Local energies of the transverse-field Ising chain

Each site n ∈ ℤ has a spin ½, with Pauli matrices Xₙ, Yₙ, Zₙ, and

H = Σₙ [−ZₙZₙ₊₁ − 1.5 Xₙ].

Bound the ground-state energy per site, e, by Barta's inequality with Jastrow functions.

Bounds are rounded outwards (lower ones down, upper ones and ⟨H⟩ up). Gaps come from the printed bounds.

No off-diagonal element in the z basis is positive. The ground state is then nonnegative, so for any ψ > 0, e is an average of the local energy Hψ/ψ per site over configurations, and at least its minimum.

For ψ = 1 the local energy is −2.5 on the repeated pattern ↑, −0.5 on ↑↓, −7/6 on ↑↑↓ and −1.5 on ↑↑↑↓, and a search of all patterns finds nothing lower than −2.5.

For ψ = Πₙ u^((1/2) ZₙZₙ₊₁), lowering Zₙ multiplies ψ by u^(−Zₙ₋₁ − Zₙ₊₁) (with the values before the move).

pattern | local energy | at u = 4/3
↑ | −1 − 1.5u⁻² | −1.84375
↑↓ | 1 − 1.5u² | −1.6667
↑↑↓ | −2/3 − 0.5u² | −1.5556
↑↑↑↓ | −0.75 − 0.375(u⁻² + u²) | −1.6276

Each piece of the local energy depends on at most three consecutive spins, so a configuration is a path through overlapping words, and the lowest is a cycle. The table shows a few, including the lowest from a search of them all, the pattern ↑, so e ≥ −1.84375. In units of 1/96, the pieces that depend on a word's last spin and on none later add up to −177 on ↑↑↑, −48 on ↑↑↓, −160 on ↑↓↑, −240 on ↑↓↓, −240 on ↓↑↑, −160 on ↓↑↓, −48 on ↓↓↑, −177 on ↓↓↓. With V equal to 0 on ↑↑, −63 on ↑↓, −63 on ↓↑, 0 on ↓↓, adding V(word without its first spin) − V(word without its last) brings each to −177 or more.

For ψ = Πₙ u^((1/2) ZₙZₙ₊₁) v^((1/2) ZₙZₙ₊₂), lowering Zₙ multiplies ψ by u^(−Zₙ₋₁ − Zₙ₊₁) v^(−Zₙ₋₂ − Zₙ₊₂).

pattern | local energy | at u = 19/14, v = 16/15
↑ | −1 − 1.5u⁻²v⁻² | −1.7158
↑↓ | 1 − 1.5u²v⁻² | −1.4282
↑↑↓ | −2/3 − 0.5u²v² | −1.7145
↑↑↑↓ | −0.375(u⁻²v² + u²v²) − 0.75v⁻² | −1.6767
↑↑↓↓ | −1.5v² | −1.7067

With words of five spins, the search finds no cycle below the pattern ↑, so e ≥ −1.7158.

A matrix-product state of bond dimension 16 gives e ≤ −1.6719. Each row below optimizes one factor for every product of z components of its type and of even degree. The factors printed above were simplified, so a row of the same type can do better. A gap is the distance to −1.6719 as a fraction of |e| ≈ 1.6719.

products | factors | e ≥ | gap | some lowest patterns | ⟨H⟩ in ψ | time
pairs, distance ≤ 1 | 1 | −1.803 | 7.8% | ↑, ↑↓ | −1.6652 | 0.01 s
pairs, distance ≤ 2 | 2 | −1.7153 | 2.6% | ↑, ↑↑↓, ↑↑↓↓ | −1.6705 | 0.01 s
pairs, distance ≤ 3 | 3 | −1.695 | 1.4% | ↑, ↑↑↑↓, ↑↑↓↓ | −1.67126 | 0.02 s
pairs, distance ≤ 4 | 4 | −1.689 | 1.0% | ↑, ↑↑↑↑↓, ↑↑↑↓↓ | −1.67137 | 0.04 s
pairs, distance ≤ 5 | 5 | −1.687 | 0.90% | ↑, ↑↑↑↑↑↓, ↑↑↑↑↓↓ | −1.67139 | 0.06 s
pairs, distance ≤ 6 | 6 | −1.686 | 0.84% | ↑↑↑↓, ↑↑↑↑↓, ↑↑↑↑↑↓ | not computed | 0.1 s
degree ≤ 4, distance ≤ 5 | 15 | −1.6763 | 0.26% | ↑, ↑↓↓, ↑↑↑↑↑↓ | −1.67190 | 0.1 s
degree ≤ 4, distance ≤ 6 | 26 | −1.6744 | 0.15% | ↑, ↑↑↓↓, ↑↑↑↑↑↑↓ | not computed | 0.6 s

So local energies and that state give −1.6744 ≤ e ≤ −1.6719. The lower bound comes from the optimized factors of the row “degree ≤ 4, distance ≤ 6”, by a separate certificate that is not printed. For comparison, locally translation-invariant density matrices on six spins give e ≥ −1.6762 (0.2 s), a gap of 0.0043, which is 1.7 times wider than the 0.0025 of local energies.